Raising a lower bound one operator at a time: 5 electrons in 5 orbitals of the cyclopropyl radical with its C3–H8 bond stretched to 1.25 Å

The cyclopropyl radical (C₃H₅, SMILES C1C[CH]1, with its heavy atoms numbered from the left), with its C3–H8 bond stretched from 1.07 to 1.25 Å. Bond lengths in Å: C1–C3 1.46. We keep 5 electrons in 5 localized ROHF/def2-SVP orbitals of the doublet, and freeze the other 18. Filled in the mean field: 1 = σ(C1–C3), 2 = σ(C3–H8). Half filled: 3 = sp(C3). Empty: 4 = σ*(C3–H8), 5 = σ*(C1–C3).

Let a_p and b_p remove an up and a down electron from orbital p, and E_pq = a_p†a_q + b_p†b_q. Then H = Σ h_pq E_pq + ½ Σ (pq|rs) (E_pq E_rs − δ_qr E_ps) is defined by these rounded integrals, with h_pq = h_qp and (pq|rs) = (qp|rs) = (rs|pq). Any others are set to zero. That can drop small repulsion integrals, apart from their mean field, which we add to h. With that and the rounding, this H is only a model of the active space. Energies are in millihartree.
h11 = −2547, h22 = −2430, h33 = −2083, h44 = −1742, h55 = −1639, h12 = −109, h13 = −34, h14 = −27, h15 = 260, h23 = −31, h24 = −292, h25 = 42, h34 = 45, h35 = −21, h45 = 48
(11|11) = 679, (11|22) = 374, (11|33) = 445, (11|44) = 389, (11|55) = 618, (22|22) = 643, (22|33) = 437, (22|44) = 605, (22|55) = 392, (33|33) = 556, (33|44) = 438, (33|55) = 451, (44|44) = 621, (44|55) = 406, (55|55) = 618
(12|12) = 14, (13|13) = 31, (14|14) = 17, (15|15) = 144, (23|23) = 40, (24|24) = 151, (25|25) = 23, (34|34) = 29, (35|35) = 28, (45|45) = 22
(11|12) = 13, (11|14) = −11, (11|24) = 93, (11|25) = −37, (11|34) = −34, (11|35) = −25, (22|12) = 12, (22|14) = 25, (22|15) = −92, (22|23) = −13, (22|24) = 22, (22|25) = 15, (22|34) = 23, (22|35) = 31, (33|12) = 11, (33|13) = 34, (33|15) = −96, (33|23) = 44, (33|24) = 102, (33|34) = −12, (33|45) = 25, (44|14) = 21, (44|15) = −98, (44|23) = −18, (44|25) = 12, (44|34) = 16, (44|35) = 25, (55|13) = −11, (55|14) = −12, (55|24) = 104, (55|25) = −26, (55|34) = −30, (55|35) = −14
(12|14) = 11, (12|15) = −17, (12|24) = 12, (12|25) = −13, (12|45) = −11, (13|15) = −22, (13|23) = 16, (13|35) = −18, (14|45) = −16, (15|24) = −39, (15|35) = −16, (23|24) = 23, (23|25) = 10, (23|34) = 15, (23|45) = 12, (24|34) = −26, (24|45) = 10, (25|45) = 18

E₀ is the lowest energy of this finite-basis H for N↑ = 3 up and N↓ = 2 down electrons. Write u_p = a_p†a_p and d_p = b_p†b_p for the occupations. ⟨H⟩ is linear in the moments, the expectation values of normal-ordered products, which make up the reduced density matrices (RDMs). As H is real, we can take the state to be real, so that a product and its adjoint have the same moment. Minimizing ⟨H⟩ over all values of the moments that meet a chosen set of necessary conditions is a semidefinite program, and gives a lower bound (the variational 2-RDM method, or bootstrap).

The N-representability conditions that we impose are:
- Sum rules: ⟨(N↑ − 3)X⟩ = ⟨(N↓ − 2)X⟩ = 0, where X is 1, a_p†a_q or b_p†b_q.
- Box bounds: a product of occupations has a moment between 0 and 1, and any other moment is within ±0.5.
- ⟨A†A⟩ ≥ 0 for each single operator A that is a product of one or two creators or annihilators.
- The square O†O has ⟨O†O⟩ ≥ 0 for every real combination O of the operators in a chosen basis, so that their moment matrix ⟨A†B⟩ is positive semidefinite. It has a block for each way of changing N↑ and N↓: a†a (with b†b and 1), a†b, b†a, aa, ba, bb, a†a†, a†b†, b†b†, a, b, a† and b†. Complete blocks give the P (pair), Q (hole pair) and G (particle–hole) conditions.

This H is small enough to diagonalize, so we do that first. To make a trial state, we take the main kets of the exact lowest state, and optimize and round their amplitudes. This trial state, which we don't normalize, gives an upper bound. In its kets, pq creates the singlet pair a_p†b_q† + a_q†b_p†, pp creates a_p†b_p†, and a lone p creates a_p†.
ψ = 500|11 22 3⟩ − 53|11 44 3⟩ − 39|22 55 3⟩ + 15|11 34 2⟩ − 13|11 44 2⟩ + 12|13 22 5⟩ + 11|11 33 4⟩ + 9|15 24 3⟩ − 8|22 33 5⟩ + 6|11 24 3⟩ − 6|22 55 1⟩ − 5|11 55 3⟩ + 5|15 22 3⟩ + 5|44 55 3⟩ − 4|11 22 4⟩ + 4|11 33 2⟩ − 4|22 44 3⟩ + 3|11 33 5⟩ − 3|12 44 3⟩ + 2|11 45 3⟩ − 2|12 55 3⟩ + |22 45 3⟩ − |34 55 2⟩
Its energy is U ≈ −7587.349, and its correlation energy, counted from its first ket, is 33. The orbitals hold 1.98, 1.97, 1.00, 0.03 and 0.02 electrons. By the gap we mean U minus the lower bound, and by a gain or loss a rise or fall of the lower bound. We also solve with complete blocks beforehand, and use that bound and E₀ to judge our progress and decide when to stop.

We start with the operators that act only within orbitals {1, 5}, {2, 4} or {3}:
Complete blocks: a, b, a†, b†
Block a†a: 1, u1, a1†a5, u2, a2†a4, u3, a4†a2, u4, a5†a1, u5, d1, b1†b5, d2, b2†b4, d3, b4†b2, d4, b5†b1, d5
Block a†b: a1†b1, a1†b5, a2†b2, a2†b4, a3†b3, a4†b2, a4†b4, a5†b1, a5†b5
Block b†a: b1†a1, b1†a5, b2†a2, b2†a4, b3†a3, b4†a2, b4†a4, b5†a1, b5†a5
Block aa: a5a1, a4a2
Block ba: b1a1, b5a1, b2a2, b4a2, b3a3, b2a4, b4a4, b1a5, b5a5
Block bb: b5b1, b4b2
Block a†a†: a1†a5†, a2†a4†
Block a†b†: a1†b1†, a1†b5†, a2†b2†, a2†b4†, a3†b3†, a4†b2†, a4†b4†, a5†b1†, a5†b5†
Block b†b†: b1†b5†, b2†b4†
The bound is then −9695.

At each step we look for single operators or small groups that would rule out the current minimizer, and shortlist them, mainly by cheap estimates that use ψ. We try each candidate by solving again, and keep the one that raises the bound most per operator. Those that we show or work through are picked afterwards: the winner, and a sample that favours large gains and violations. Choices are made before rounding, and ties or very near ties are broken arbitrarily. Gains, losses and computed bounds follow from the rounded gaps, so a very small gain or loss shows as zero. Moments, matrix entries, weights and other diagnostics are each rounded from unrounded values, so they can disagree in the last digits, or show as zero when small. Numbers are computed in floating point unless they are called proved. Proved bounds are rounded outwards, and the windows between them come from the printed numbers, as do percentages. By the minimizer we mean the optimal moments, taken near their analytic centre if they aren't unique.

The dual solution is a certificate: it writes ⟨H⟩ as the bound plus nonnegative terms, such as weighted squares. A term's slack is its value in ψ, so the slacks add up to the gap and show where the bound, or ψ, falls short. In a tight certificate, an operator's square can therefore have a large weight only if the operator nearly annihilates ψ. A certificate's split into squares isn't unique, so squares that we quote in different places can come from different splits.

Step 1. The gap is 2108. We try 31 candidates.
As a check, we then solve for each operator not yet in block a†a, with these gains: a1†a2 → 120; a1†a3 → 114; a1†a4 → 97; a2†a1 → 117; a2†a3 → 158; a2†a5 → 119; a3†a1 → 109; a3†a2 → 146; a3†a4 → 198; a3†a5 → 169; a4†a1 → 90; a4†a3 → 171; a4†a5 → 85; a5†a2 → 111; a5†a3 → 141; a5†a4 → 83; b1†b2 → 118; b1†b3 → 114; b1†b4 → 99; b2†b1 → 115; b2†b3 → 155; b2†b5 → 120; b3†b1 → 70; b3†b2 → 103; b3†b4 → 190; b3†b5 → 169; b4†b1 → 92; b4†b3 → 196; b4†b5 → 85; b5†b2 → 111; b5†b3 → 168; b5†b4 → 80.
The best of these is also the best of our candidates. We keep a3†a4, which moves an electron from σ*(C3–H8) to sp(C3). Since a3†a4 takes an electron from the nearly empty σ*(C3–H8), it nearly annihilates ψ, and its square averages to only 0.0016 there. The new certificate has a3†a4 in the square of a3†a4 + 0.21 d2 + 0.17 d4 − 0.15 b2†b4 + …, with weight 168, and its cross terms with a3†a4 supply all of the coefficient −52 of ⟨a3†b4†b2a4⟩ in ⟨H⟩.

Step 2. The gap is 1910. We try 30 candidates, and show 11.
Slack in each block or other part of the certificate, leaving out any that rounds to zero: box bounds 1862, a†a 6, a†b 1, b†a 2, ba 1, a†b† 1, a 6, b 10, a† 9, b† 12.
(a) The minimizer has ⟨u2b3†b4⟩ = −0.5 (0.00 in ψ; coefficient 46 in ⟨H⟩, counting every term with this moment), ⟨u2⟩ = 0.98, ⟨d3⟩ = 0.02, ⟨d4⟩ = 0.02, ⟨u2d3⟩ = 0.01, ⟨u2d4⟩ = 0.00 and ⟨b3†b4⟩ = 0.01. For O = a2†b3† + a2†b4†,
⟨O†O⟩ = [1 − ⟨u2⟩ − ⟨d3⟩ + ⟨u2d3⟩] + [1 − ⟨u2⟩ − ⟨d4⟩ + ⟨u2d4⟩] + 2[⟨u2b3†b4⟩ − ⟨b3†b4⟩] = 0.01 + 0.00 − 1.02 = −1.01, against 0.01 in ψ.
Adding a2†b3† would constrain ⟨d3a2†a3⟩, ⟨u2b3†b4⟩, ⟨a2†b3†b4a4⟩, ⟨a2†b3†b2a4⟩ and ⟨u2b2†b3⟩, whose box-bound terms have slack 44 + 35 + 26 + 23 + 13 = 141. It gains 132.
(b) The minimizer has ⟨d1b3†b4⟩ = 0.5 (0.00 in ψ; coefficient −68 in ⟨H⟩), ⟨d1⟩ = 0.97, ⟨u2d1⟩ = 0.96 and ⟨d3d4⟩ = 0.01. For O = b4†b3 + 0.7 u2 − 0.7 d1,
⟨O†O⟩ = [⟨d3⟩ − ⟨d3d4⟩] + 0.49⟨u2⟩ + 0.49⟨d1⟩ + 1.4⟨u2b3†b4⟩ − 1.4⟨d1b3†b4⟩ − 0.98⟨u2d1⟩ = 0.01 + 0.48 + 0.48 − 0.70 − 0.70 − 0.94 = −1.37, against 0.01 in ψ.
Adding b4†b3 would constrain ⟨u2b3†b4⟩, ⟨d2b3†b4⟩, ⟨u4b3†b4⟩, ⟨a2†b4†b3a4⟩ and 5 more, whose box-bound terms have slack 35 + 30 + 28 + 26 + 78 = 197. It gains 197.
Gains from other candidates: a1†a2 → 120; a3†a5 → 193; b1†b4 → 100; b2†b5 → 121; b3†b5 → 169; b5†b3 → 169; a2†b3 → 130; b3a2 → 139; a1†b2† → 123.
We keep b4†b3, which moves an electron from sp(C3) to σ*(C3–H8). The new certificate has b4†b3 in the square of b2†b4 − 0.62 b4†b3 − 0.21 u2 + 0.16 a2†a4 + …, with weight 265, and its cross terms with b4†b3 supply all of the coefficient −52 of ⟨a2†b3†b4a4⟩ in ⟨H⟩.

Step 3. The gap is 1713. We try 30 candidates, and show 13.
Terms with most slack, taking at most one from each block: 88(0.5 + ⟨d3a2†a3⟩) has 44; 88(0.5 + ⟨u3b2†b3⟩) has 43.
(a) The minimizer has ⟨d5b1†b3⟩ = −0.5 (0.00 in ψ; coefficient 10 in ⟨H⟩), ⟨b2†b5†b4b3⟩ = −0.5 (0.00 in ψ; coefficient 24 in ⟨H⟩), ⟨d4⟩ = 0.02, ⟨d5⟩ = 0.02, ⟨d1d5⟩ = 0, ⟨d2d4⟩ = 0, ⟨d3d5⟩ = 0.00 and ⟨b1†b4†b5b2⟩ = 0.01. For O = b3†b5 − 0.7 b1†b5 − 0.7 b2†b4,
⟨O†O⟩ = [⟨d5⟩ − ⟨d3d5⟩] + 0.49[⟨d5⟩ − ⟨d1d5⟩] + 0.49[⟨d4⟩ − ⟨d2d4⟩] + 1.4⟨d5b1†b3⟩ + 1.4⟨b2†b5†b4b3⟩ − 0.98⟨b1†b4†b5b2⟩ = 0.02 + 0.01 + 0.01 − 0.70 − 0.70 − 0.01 = −1.37, against 0.01 in ψ.
Adding b3†b5 would constrain ⟨u2b3†b5⟩, ⟨u4b3†b5⟩, ⟨u1b3†b5⟩, ⟨d1b3†b5⟩ and 6 more, whose box-bound terms have slack 31 + 25 + 25 + 24 + 67 = 172. It gains 168.
(b) The minimizer has ⟨a1†b3†b1a5⟩ = 0.5 (0.00 in ψ; coefficient −44 in ⟨H⟩), ⟨u1d3⟩ = 0.02 and ⟨u5d1⟩ = 0.00. For O = b3a1 − b1a5,
⟨O†O⟩ = ⟨u1d3⟩ + ⟨u5d1⟩ − 2⟨a1†b3†b1a5⟩ = 0.02 + 0.00 − 1.00 = −0.98, against less than 0.01 in ψ.
Adding b3a1 would constrain ⟨d3a1†a3⟩, ⟨u1b3†b5⟩, ⟨a1†b3†b1a5⟩ and ⟨a1†b3†b5a5⟩, whose box-bound terms have slack 34 + 25 + 22 + 16 = 97. It gains 96.
(c) The minimizer has ⟨d4b2†b3⟩ = 0.11 (0.00 in ψ; coefficient 16 in ⟨H⟩) and ⟨d3d4⟩ = 0. For O = b2†b4 + b3†b4,
⟨O†O⟩ = [⟨d4⟩ − ⟨d2d4⟩] + [⟨d4⟩ − ⟨d3d4⟩] − 2⟨d4b2†b3⟩ = 0.020 + 0.020 − 0.220 = −0.180, against 0.026 in ψ.
Adding b3†b4 gains 3.
Gains from other candidates: a2†a1 → 118; a2†a3, a3†a2 and a5†a4 → 237; a3†a5 → 193; b1†b4 → 98; b2†b5 → 120; b5†b3 → 192; b5a2, b5a3 and b3a5 → 275; a1†b2† → 123; a2†b1† → 119; a3†b1† → 97.
We keep a3†a5, which moves an electron from σ*(C1–C3) to sp(C3). Since a3†a5 takes an electron from the nearly empty σ*(C1–C3), it nearly annihilates ψ, and its square averages to only 0.0007 there. The new certificate has a3†a5 in the square of a3†a5 + 0.3 d2 − 0.27 u1 − 0.24 a3†a4 + …, with weight 102, and its cross terms with a3†a5 supply all of the coefficient 62 of ⟨d2a3†a5⟩ in ⟨H⟩.

Step 4. The gap is 1520. We try 31 candidates, and show 13.
(a) The minimizer has ⟨u5b3†b5⟩ = 0.5 (0.00 in ψ; coefficient −28 in ⟨H⟩), ⟨u4b3†b5⟩ = −0.5 (0.00 in ψ; coefficient 50 in ⟨H⟩), ⟨u4⟩ = 0.04, ⟨u5⟩ = 0.03, ⟨d3⟩ = 0.03, ⟨u4u5⟩ = 0.03 and ⟨d3d5⟩ = 0.02. For O = b5†b3 + 0.7 u4 − 0.7 u5,
⟨O†O⟩ = [⟨d3⟩ − ⟨d3d5⟩] + 0.49⟨u4⟩ + 0.49⟨u5⟩ + 1.4⟨u4b3†b5⟩ − 1.4⟨u5b3†b5⟩ − 0.98⟨u4u5⟩ = 0.01 + 0.02 + 0.01 − 0.70 − 0.70 − 0.03 = −1.39, against 0.01 in ψ.
Adding b5†b3 would constrain ⟨u2b3†b5⟩, ⟨d3b4†b5⟩, ⟨u4b3†b5⟩, ⟨u1b3†b5⟩ and 7 more, whose box-bound terms have slack 31 + 25 + 25 + 25 + 91 = 197. It gains 192.
(b) The minimizer has ⟨a2†b2†b4a3⟩ = −0.5 (0.00 in ψ; coefficient 46 in ⟨H⟩), ⟨d4a2†a3⟩ = 0.5 (0.00 in ψ; coefficient −36 in ⟨H⟩), ⟨u2⟩ = 0.98, ⟨d4⟩ = 0.02, ⟨u2u3⟩ = 0.96 and ⟨d2d4⟩ = 0. For O = a3†a2 + 0.7 b2†b4 − 0.7 d4,
⟨O†O⟩ = [⟨u2⟩ − ⟨u2u3⟩] + 0.49[⟨d4⟩ − ⟨d2d4⟩] + 0.49⟨d4⟩ + 1.4⟨a2†b2†b4a3⟩ − 1.4⟨d4a2†a3⟩ = 0.02 + 0.01 + 0.01 − 0.70 − 0.70 = −1.36, against 0.01 in ψ.
Adding a3†a2 would constrain ⟨d3a2†a3⟩, ⟨a2†b4†b2a3⟩, ⟨a2†b2†b4a3⟩, ⟨d4a2†a3⟩ and ⟨d2a2†a3⟩, whose box-bound terms have slack 44 + 23 + 23 + 18 + 13 = 121. It gains 125.
(c) The minimizer has ⟨u1a2†a5⟩ = 0.5 (0.00 in ψ; coefficient −40 in ⟨H⟩), ⟨u1u2⟩ = 0.96, ⟨u1u5⟩ = 0.01 and ⟨a2†a5⟩ = −0.14. For O = a1†a2 + a1†a5,
⟨O†O⟩ = [⟨u2⟩ − ⟨u1u2⟩] + [⟨u5⟩ − ⟨u1u5⟩] + 2[⟨a2†a5⟩ − ⟨u1a2†a5⟩] = 0.02 + 0.02 − 1.28 = −1.24, against 0.01 in ψ.
Adding a1†a2 would constrain ⟨u1a2†a5⟩, ⟨a1†b1†b5a2⟩, ⟨a1†b5†b1a2⟩, ⟨u2a1†a4⟩ and 6 more, whose box-bound terms have slack 20 + 17 + 17 + 13 + 53 = 120. It gains 120.
Gains from other candidates: a1†a2, a2†a1 and b1†b2 → 250; a2†a1 → 117; a2†a5 → 131; a3†a1 → 91; b3†b5 → 170; a1†b3 → 90; b2a1, b3a1 and b1a2 → 295; b3a1 → 96; b3a2 → 77; a2†b1† → 122.
We keep b5†b3, which moves an electron from sp(C3) to σ*(C1–C3).

Step 5. The gap is 1328. We try 29 candidates, and show 14.
Slack by part: box bounds 1271, a†a 16, a†b 1, b†a 2, ba 1, a†b† 1, a 5, b 11, a† 10, b† 10.
(a) The minimizer has ⟨u1b2†b5⟩ = 0.5 (0.00 in ψ; coefficient −74 in ⟨H⟩), ⟨u1⟩ = 0.98, ⟨d2⟩ = 0.95, ⟨d5⟩ = 0.02, ⟨u1d2⟩ = 0.95, ⟨u1d5⟩ = 0.00 and ⟨b2†b5⟩ = −0.13. For O = a1†b2† − a1†b5†,
⟨O†O⟩ = [1 − ⟨u1⟩ − ⟨d2⟩ + ⟨u1d2⟩] + [1 − ⟨u1⟩ − ⟨d5⟩ + ⟨u1d5⟩] − 2[⟨u1b2†b5⟩ − ⟨b2†b5⟩] = 0.02 + 0.00 − 1.26 = −1.24, against less than 0.01 in ψ.
Adding a1†b2† would constrain ⟨u1b2†b5⟩, ⟨d2a1†a4⟩, ⟨a1†b2†b1a5⟩, ⟨a1†b2†b3a3⟩ and 2 more, whose box-bound terms have slack 37 + 25 + 17 + 16 + 14 = 109. It gains 121.
(b) The minimizer has ⟨d1a2†a5⟩ = 0.5 (0.00 in ψ; coefficient −74 in ⟨H⟩), ⟨u2⟩ = 0.98, ⟨u5⟩ = 0.03, ⟨d1⟩ = 0.96, ⟨u2d1⟩ = 0.95, ⟨u5d1⟩ = 0.00 and ⟨a2†a5⟩ = −0.14. For O = a2†b1† − a5†b1†,
⟨O†O⟩ = [1 − ⟨u2⟩ − ⟨d1⟩ + ⟨u2d1⟩] + [1 − ⟨u5⟩ − ⟨d1⟩ + ⟨u5d1⟩] − 2[⟨d1a2†a5⟩ − ⟨a2†a5⟩] = 0.01 + 0.01 − 1.28 = −1.26, against less than 0.01 in ψ.
Adding a2†b1† would constrain ⟨d1a2†a5⟩, ⟨u2b1†b4⟩, ⟨a1†b5†b1a2⟩, ⟨a2†b1†b3a3⟩ and 2 more, whose box-bound terms have slack 37 + 25 + 17 + 16 + 14 = 109. It gains 121.
(c) The minimizer has ⟨d5a2†a5⟩ = 0.5 (0.00 in ψ; coefficient −52 in ⟨H⟩), ⟨d4a2†a5⟩ = −0.5 (0.00 in ψ; coefficient 24 in ⟨H⟩), ⟨d4⟩ = 0.02, ⟨u2u5⟩ = 0.02 and ⟨d4d5⟩ = 0.00. For O = a2†a5 + 0.7 d4 − 0.7 d5,
⟨O†O⟩ = [⟨u5⟩ − ⟨u2u5⟩] + 0.49⟨d4⟩ + 0.49⟨d5⟩ + 1.4⟨d4a2†a5⟩ − 1.4⟨d5a2†a5⟩ − 0.98⟨d4d5⟩ = 0.01 + 0.01 + 0.01 − 0.70 − 0.70 + 0.00 = −1.37, against 0.01 in ψ.
Adding a2†a5 would constrain ⟨d1a2†a5⟩, ⟨d5a2†a5⟩, ⟨u1a2†a5⟩, ⟨d2a2†a5⟩ and 3 more, whose box-bound terms have slack 37 + 26 + 20 + 15 + 26 = 124. It gains 131.
Gains from other candidates: a1†a2 → 121; a2†a1 → 118; a2†a3 → 122; a3†a2 → 124; b2†b3 → 123; b2†b5 → 120; a1†b2 → 109; a2†b5 → 87; a3†b2 → 79; b2a1 and b1a2 → 199; b3a2 → 76.
We keep a2†a5, which moves an electron from σ*(C1–C3) to σ(C3–H8).

Step 6. The gap is 1197. We try 29 candidates, and show 13.
Terms with most slack: 88(0.5 + ⟨d3a2†a3⟩) has 44; 88(0.5 + ⟨u3b2†b3⟩) has 43; 74(0.5 − ⟨u1b2†b5⟩) has 37.
(a) The minimizer has ⟨a2†b3†b2a5⟩ = −0.5 (0.00 in ψ; coefficient 20 in ⟨H⟩) and ⟨a2†b3†b2a4⟩ = −0.5 (0.00 in ψ; coefficient 46 in ⟨H⟩). For A = b2†b3, B = a2†a4 and C = a2†a5,
⟨A†A⟩ = ⟨d3⟩ − ⟨d2d3⟩ = 0.03
⟨A†B⟩ = ⟨a2†b3†b2a4⟩ = −0.5, ⟨B†B⟩ = ⟨u4⟩ − ⟨u2u4⟩ = 0.02
⟨A†C⟩ = ⟨a2†b3†b2a5⟩ = −0.5, ⟨B†C⟩ = ⟨a4†a5⟩ − ⟨u2a4†a5⟩ = −0.01, ⟨C†C⟩ = ⟨u5⟩ − ⟨u2u5⟩ = 0.01
So O = A + 0.7B + 0.7C has ⟨O†O⟩ = −1.4, against 0.01 in ψ.
Adding b2†b3 would constrain ⟨u3b2†b3⟩, ⟨a2†b3†b2a4⟩, ⟨a2†b2†b3a4⟩, ⟨u4b2†b3⟩ and 2 more, whose box-bound terms have slack 43 + 23 + 22 + 18 + 23 = 129. It gains 132.
(b) The minimizer has ⟨d1b2†b5⟩ = 0.5 (0.00 in ψ; coefficient −40 in ⟨H⟩), ⟨d2⟩ = 0.95, ⟨d5⟩ = 0.02, ⟨d1d2⟩ = 0.92, ⟨d1d5⟩ = 0 and ⟨b2†b5⟩ = −0.13. For O = b1†b2 + b1†b5,
⟨O†O⟩ = [⟨d2⟩ − ⟨d1d2⟩] + [⟨d5⟩ − ⟨d1d5⟩] + 2[⟨b2†b5⟩ − ⟨d1b2†b5⟩] = 0.03 + 0.02 − 1.26 = −1.21, against 0.01 in ψ.
Adding b1†b2 would constrain ⟨d1b2†b5⟩, ⟨a1†b2†b1a5⟩, ⟨a1†b1†b2a5⟩, ⟨d2b1†b4⟩ and 6 more, whose box-bound terms have slack 20 + 17 + 17 + 13 + 53 = 120. It gains 117.
(c) The minimizer has ⟨u3b2†b3⟩ = −0.5 (−0.01 in ψ; coefficient 88 in ⟨H⟩), ⟨d3⟩ = 0.05, ⟨u3d2⟩ = 0.95, ⟨u3d3⟩ = 0.01 and ⟨b2†b3⟩ = 0.14. For O = a3†b2 − a3†b3,
⟨O†O⟩ = [⟨d2⟩ − ⟨u3d2⟩] + [⟨d3⟩ − ⟨u3d3⟩] − 2[⟨b2†b3⟩ − ⟨u3b2†b3⟩] = 0.00 + 0.04 − 1.28 = −1.24, against less than 0.01 in ψ.
Adding a3†b2 would constrain ⟨u3b2†b3⟩, ⟨a2†b2†b4a3⟩ and ⟨d2a2†a3⟩, whose box-bound terms have slack 43 + 23 + 13 = 79. It gains 79.
Gains from other candidates: a2†a1 → 101; a3†a1 → 89; a3†a2 → 119; b1†b4 → 98; b2†b5 → 119; b5†b2 → 118; b4a1, b5a2 and b4a3 → 158; b3a2 → 75; a1†b2† → 121; a2†b1† → 77.
We keep b2†b3, which moves an electron from sp(C3) to σ(C3–H8). The new certificate has b2†b3 in the square of b2†b3 − 0.75 u4 − 0.7 d2 + 2.15 + …, with weight 83.

In tables, O combines the new operators, and perhaps some already in the basis, so that its square has a negative average at the minimizer.

Step 7. The gap is 1065. We try 29 candidates, and show 7.
The off-diagonal moments that lower the minimizer's energy most, relative to ψ, are ⟨d3a2†a3⟩ = −0.5 (0.00 in ψ; coefficient 88 in ⟨H⟩), ⟨u1b2†b5⟩ = 0.5 (0.00 in ψ; coefficient −74 in ⟨H⟩) and ⟨u3b1†b3⟩ = −0.5 (0.00 in ψ; coefficient 68 in ⟨H⟩).
add | O | ⟨O†O⟩ | in ψ | gain
a2†a3 | a2†a3 + b2†b4 | −1.0 | 0.02 | 124
a3†a2 | a3†a2 + 0.7 b2†b4 − 0.7 d4 | −1.3 | 0.01 | 119
b1†b2 | b1†b2 + 0.7 a2†a4 + 0.7 b1†b5 | −1.4 | 0.01 | 115
b2†b1 | b2†b1 − 0.8 b2†b4 − 0.6 a1†a5 | −1.5 | 0.02 | 108
b2†b5 | b2†b5 + 0.7 u4 − 0.7 u5 | −1.4 | 0.01 | 115
b2†a5 | b2†a5 + b5†a5 | −1.0 | <0.01 | 63
a1†b2† | a1†b2† − a1†b5† | −1.2 | <0.01 | 117
We keep a2†a3, which moves an electron from sp(C3) to σ(C3–H8).

Step 8. The gap is 941. We try 29 candidates, and show 12.
(a) The minimizer has ⟨a2†b3†b1a3⟩ = −0.5 (0.00 in ψ; coefficient 32 in ⟨H⟩), ⟨u3⟩ = 0.96, ⟨d3⟩ = 0.06, ⟨u2u3⟩ = 0.95 and ⟨d1d3⟩ = 0.03. For O = a2†a3 + b1†b3,
⟨O†O⟩ = [⟨u3⟩ − ⟨u2u3⟩] + [⟨d3⟩ − ⟨d1d3⟩] + 2⟨a2†b3†b1a3⟩ = 0.01 + 0.03 − 1.00 = −0.96, against 0.01 in ψ.
Adding b1†b3 would constrain ⟨u3b1†b3⟩, ⟨a1†b3†b1a5⟩, ⟨a1†b1†b3a5⟩, ⟨a2†b3†b1a3⟩ and 2 more, whose box-bound terms have slack 34 + 22 + 21 + 16 + 16 = 109. It gains 113.
(b) The minimizer has ⟨a2†b5†b2a3⟩ = −0.5 (0.00 in ψ; coefficient 20 in ⟨H⟩), ⟨d4b2†b5⟩ = −0.5 (0.00 in ψ; coefficient 4 in ⟨H⟩), ⟨d4⟩ = 0.02, ⟨d5⟩ = 0.02, ⟨d2d5⟩ = 0.02 and ⟨d4a2†a3⟩ = 0.00. For O = b2†b5 + 0.7 a2†a3 + 0.7 d4,
⟨O†O⟩ = [⟨d5⟩ − ⟨d2d5⟩] + 0.49[⟨u3⟩ − ⟨u2u3⟩] + 0.49⟨d4⟩ + 1.4⟨a2†b5†b2a3⟩ + 1.4⟨d4b2†b5⟩ + 0.98⟨d4a2†a3⟩ = 0.00 + 0.00 + 0.01 − 0.70 − 0.70 + 0.00 = −1.39, against 0.02 in ψ.
Adding b2†b5 would constrain ⟨u1b2†b5⟩, ⟨u5b2†b5⟩, ⟨d4b2†b5⟩, ⟨u2b2†b5⟩ and 2 more, whose box-bound terms have slack 37 + 26 + 22 + 15 + 22 = 122. It gains 126.
(c) The minimizer has ⟨u2a1†a4⟩ = −0.5 (0.00 in ψ; coefficient 26 in ⟨H⟩) and ⟨a1†b1†b5a2⟩ = 0.5 (0.00 in ψ; coefficient −34 in ⟨H⟩). For A = a2†a1, B = a2†a4 and C = b1†b5,
⟨A†A⟩ = ⟨u1⟩ − ⟨u1u2⟩ = 0.01
⟨A†B⟩ = ⟨a1†a4⟩ − ⟨u2a1†a4⟩ = 0.61, ⟨B†B⟩ = ⟨u4⟩ − ⟨u2u4⟩ = 0.02
⟨A†C⟩ = ⟨a1†b1†b5a2⟩ = 0.5, ⟨B†C⟩ = ⟨a2†b5†b1a4⟩ = −0.01, ⟨C†C⟩ = ⟨d5⟩ − ⟨d1d5⟩ = 0.02
So O = A − 0.8B − 0.6C has ⟨O†O⟩ = −1.6, against 0.02 in ψ.
Adding a2†a1 would constrain ⟨a1†b1†b5a2⟩, ⟨a1†b5†b1a2⟩, ⟨u2a1†a4⟩, ⟨a1†b4†b2a2⟩ and 6 more, whose box-bound terms have slack 17 + 17 + 13 + 12 + 42 = 101. It gains 102.
Gains from other candidates: a3†a1 → 103; a4†a5 → 76; b1†b2 → 115; b2†b1 → 107; b5†b2 → 125; a3†b1 → 59; b2†a5 → 63; b3a1 → 53; a1†b2† → 117.
We keep b2†b5, which moves an electron from σ*(C1–C3) to σ(C3–H8). The new certificate has b2†b5 in the square of u1 − 0.8 b2†b5 + 0.7 u5 − 0.55 + …, with weight 46, and its cross terms with b2†b5 supply all of the coefficient −74 of ⟨u1b2†b5⟩ in ⟨H⟩.

Step 9. The gap is 815. We try 30 candidates, and show 8.
Terms with most slack: 68(0.5 + ⟨u3b1†b3⟩) has 34; 68(0.5 + ⟨d3a1†a3⟩) has 34; 50(0.5 + ⟨d3a4†a5⟩) has 25.
(a) The minimizer has ⟨d2a1†a4⟩ = −0.5 (0.00 in ψ; coefficient 50 in ⟨H⟩), ⟨u1⟩ = 0.98, ⟨u4⟩ = 0.04, ⟨d2⟩ = 0.95, ⟨u1d2⟩ = 0.95, ⟨u4d2⟩ = 0.00 and ⟨a1†a4⟩ = 0.11. For O = a1†b2† + a4†b2†,
⟨O†O⟩ = [1 − ⟨u1⟩ − ⟨d2⟩ + ⟨u1d2⟩] + [1 − ⟨u4⟩ − ⟨d2⟩ + ⟨u4d2⟩] + 2[⟨d2a1†a4⟩ − ⟨a1†a4⟩] = 0.02 + 0.01 − 1.22 = −1.19, against less than 0.01 in ψ.
Adding a1†b2† would constrain ⟨d2a1†a4⟩, ⟨a1†b2†b1a5⟩, ⟨a1†b2†b3a3⟩, ⟨a1†b2†b4a2⟩ and 2 more, whose box-bound terms have slack 25 + 17 + 16 + 12 + 3 = 73. It gains 76.
(b) The minimizer has ⟨a1†b3†b1a5⟩ = 0.5 (0.00 in ψ; coefficient −44 in ⟨H⟩), ⟨a2†b3†b1a3⟩ = −0.5 (0.00 in ψ; coefficient 32 in ⟨H⟩), ⟨u3⟩ = 0.96, ⟨u5⟩ = 0.03, ⟨d3⟩ = 0.06, ⟨u1u5⟩ = 0.01, ⟨u2u3⟩ = 0.95, ⟨d1d3⟩ = 0.03 and ⟨a1†a3†a5a2⟩ = 0.00. For O = b1†b3 − 0.7 a1†a5 + 0.7 a2†a3,
⟨O†O⟩ = [⟨d3⟩ − ⟨d1d3⟩] + 0.49[⟨u5⟩ − ⟨u1u5⟩] + 0.49[⟨u3⟩ − ⟨u2u3⟩] − 1.4⟨a1†b3†b1a5⟩ + 1.4⟨a2†b3†b1a3⟩ + 0.98⟨a1†a3†a5a2⟩ = 0.03 + 0.01 + 0.00 − 0.70 − 0.70 + 0.00 = −1.36, against 0.01 in ψ.
Adding b1†b3 would constrain ⟨u3b1†b3⟩, ⟨a1†b3†b1a5⟩, ⟨a1†b1†b3a5⟩, ⟨a2†b3†b1a3⟩ and 2 more, whose box-bound terms have slack 34 + 22 + 21 + 16 + 16 = 109. It gains 112.
(c) The minimizer has ⟨u3b1†b3⟩ = −0.5 (0.00 in ψ; coefficient 68 in ⟨H⟩), ⟨b1†b3⟩ = 0.16 (0.00 in ψ; coefficient −68 in ⟨H⟩), ⟨d1⟩ = 0.95, ⟨u3d1⟩ = 0.93 and ⟨u3d3⟩ = 0.02. For O = a3†b1 − a3†b3,
⟨O†O⟩ = [⟨d1⟩ − ⟨u3d1⟩] + [⟨d3⟩ − ⟨u3d3⟩] − 2[⟨b1†b3⟩ − ⟨u3b1†b3⟩] = 0.02 + 0.04 − 1.32 = −1.26, against less than 0.01 in ψ.
Adding a3†b1 would constrain ⟨u3b1†b3⟩ and ⟨a1†b1†b5a3⟩, whose box-bound terms have slack 34 + 22 = 56. It gains 59.
Gains from other candidates: a2†a1 → 101; b1†b4 → 102; b2†b1 → 98; b3a1 → 52; b2b1, b4b1 and b5b3 → 32.
We keep b1†b3, which moves an electron from sp(C3) to σ(C1–C3). The new certificate has b1†b3 in the square of b1†b3 − 0.51 u5 − 0.45 d1 + 1.35 + …, with weight 89.

Steps 10 to 26, showing only what we keep:
step | gap | add | O | ⟨O†O⟩ | in ψ | gain
10 | 703 | a1†a3 | a1†a3 + a2†a3 | −1.0 | 0.02 | 110
11 | 593 | b2†b1 | b2†b1 − 0.7 a1†a5 − 0.7 u5 | −1.3 | 0.02 | 105
12 | 488 | a1†a4 | a1†a4 − d5 | −1.0 | 0.01 | 102
13 | 386 | a1†a2 | a1†a2 − 0.7 b1†b5 − 0.7 d5 | −1.4 | 0.01 | 82
14 | 304 | b1†b4 | b1†b4 − 0.7 u1 + 0.7 u2 | −1.4 | 0.01 | 77
15 | 227.2 | b5†b4 | a2†a3 + b5†b4 | −1.0 | 0.02 | 68.7
16 | 158.5 | a4†a5 | a4†a5 + b2†b4 | −1.0 | 0.02 | 57.6
17 | 100.9 | b3†b2 | a1†a3 + a2†a5 + 0.8 b3†b2 | −1.0 | 0.63 | 41.3
18 | 59.6 | a3†a2 | a3†a2 + b2†b5 | −1.0 | <0.01 | 39.3
19 | 20.26 | b3†b5 | b3†b5 − 0.9 b2†b4 | −0.14 | 0.017 | 3.24
20 | 17.02 | a3†a1 | b2†b3 + 0.9 a3†a1 | −0.093 | 0.0033 | 2.68
21 | 14.34 | b3†b4 | a2†a4 − b3†b4 | −0.10 | 0.024 | 2.57
22 | 11.77 | b3†b1 | a3†a5 + 0.9 a1†a5 − 0.2 b3†b1 | −0.015 | 0.030 | 1.48
23 | 10.29 | a4†a3 | b2†b4 − 0.5 b2†b3 + 0.1 a4†a2 − 0.1 a4†a3 | −0.0076 | 0.0044 | 1.16
24 | 9.13 | b1†b2 | b1†b2 + 0.8 a3†a4 + 0.7 a2†a4 | −0.063 | 0.012 | 1.09
25 | 8.04 | a2†a1 | a2†a1 − b1†b5 | −0.060 | 0.019 | 1.62
26 | 6.42 | b4†b5 | b4†b5 + 0.9 a2†a4 | −0.057 | 0.017 | 0.90

With 26 operators added, the bound is −7592.87 and the gap is 5.52. We stop here to keep the program small.

Gains from completing one block: a†a → 2.33; a†b → 1.90; b†a → 1.38; aa → 0.01; ba → 1.91; bb → 0.25; a†a† → 0.67; a†b† → 1.56; b†b† → 0.00.
Completing every block, which gives all of P, Q and G, would leave a gap of 1.309. Adding the T1 and T2 conditions as well, ⟨O†O + OO†⟩ ≥ 0 for every cubic O, would leave 0.154.

A cheaper search takes the candidate with the highest score per operator at each step, without trying the others. Let −v be the lowest eigenvalue that the candidate's block would have at the minimizer, and s the average in ψ of that eigenvector's square. From the same start, each score picks up to 13 operators, and stops sooner if it finds no candidate that fits. These are its picks, and the gap after each:
By the violation v: a1†a2 → 1988; b1†b2 → 1869; a3†a5 → 1698; a3†a4 → 1475; b3†b5 → 1307; b3†b4 → 1091; b2†b5 → 984; a2†a5 → 877; b1†b4 → 787; a2†a3 → 655; b2†b3 → 519; a1†a4 → 430; b1†b3 → 316.
By the relative violation v/(v + s): b5b3 → 2091; b4b3 → 2059; a1†a3† → 2033; a2†a3† → 1991; a1†a2† → 1949; b5b4 → 1923; a2†b5 → 1841; a1†b2† → 1731; a3†a4† → 1711; b3b2 → 1657; b5a4 → 1635; a2†b1† → 1515; b4a5 → 1493.
By their product v²/(v + s): a1†a2 → 1988; a3†a5 → 1818; a3†a4 → 1596; b3†b5 → 1426; b3†b4 → 1210; b1†b2 → 1091; b2†b5 → 984; a2†a5 → 877; b1†b4 → 787; a3†a2 → 655; a1†a4 → 566; b2†b3 → 432; b1†b3 → 318.
The search above left 304 after 13 operators.

The sum-of-squares certificate for the conditions that we chose, rounded to rational numbers and verified in exact arithmetic, proves E₀ ≥ −7592.87. These are some of its main squares:
weight | operator | slack
569 | b2†b4 + 0.35 a2†a4 − 0.16 u4 + 0.28 + … | 0.2
517 | a1†a5 + 0.68 b1†b5 + 0.16 d1 − 0.11 a3†a5 + … | 0.3
476 | a2†a4 + 0.28 a4†a5 − 0.22 u2 + 0.47 + … | 0.6
306 | b5a5 − 0.15 b5a1 + 0.11 b3a3 + 0.1 b4a2 + … | 0.3
265 | d5 + 0.86 d1 + 0.83 u1 − 2.09 + … | 0.3
187 | d4 + 0.92 d2 + 0.77 u2 − 1.95 + … | 0.3
To see why d1 and the constant go together, note that d1|11 22 3⟩ = |11 22 3⟩. So this ket of ψ is annihilated by d1 − 1. Its square averages to 0.008 in ψ, against 1.0 for d1 alone.
Note that d2|11 22 3⟩ = |11 22 3⟩. So this ket of ψ is annihilated by d2 − 1. Its square averages to 0.014 in ψ, against 1.0 for d2 alone.

With the trial state, we have proved −7592.87 ≤ E₀ ≤ −7587.34, a window of 5.53, or 17% of ψ's correlation energy. Our earlier diagonalization gave E₀ ≈ −7587.50, so the lower bound is off by 5.37 and the upper by 0.16.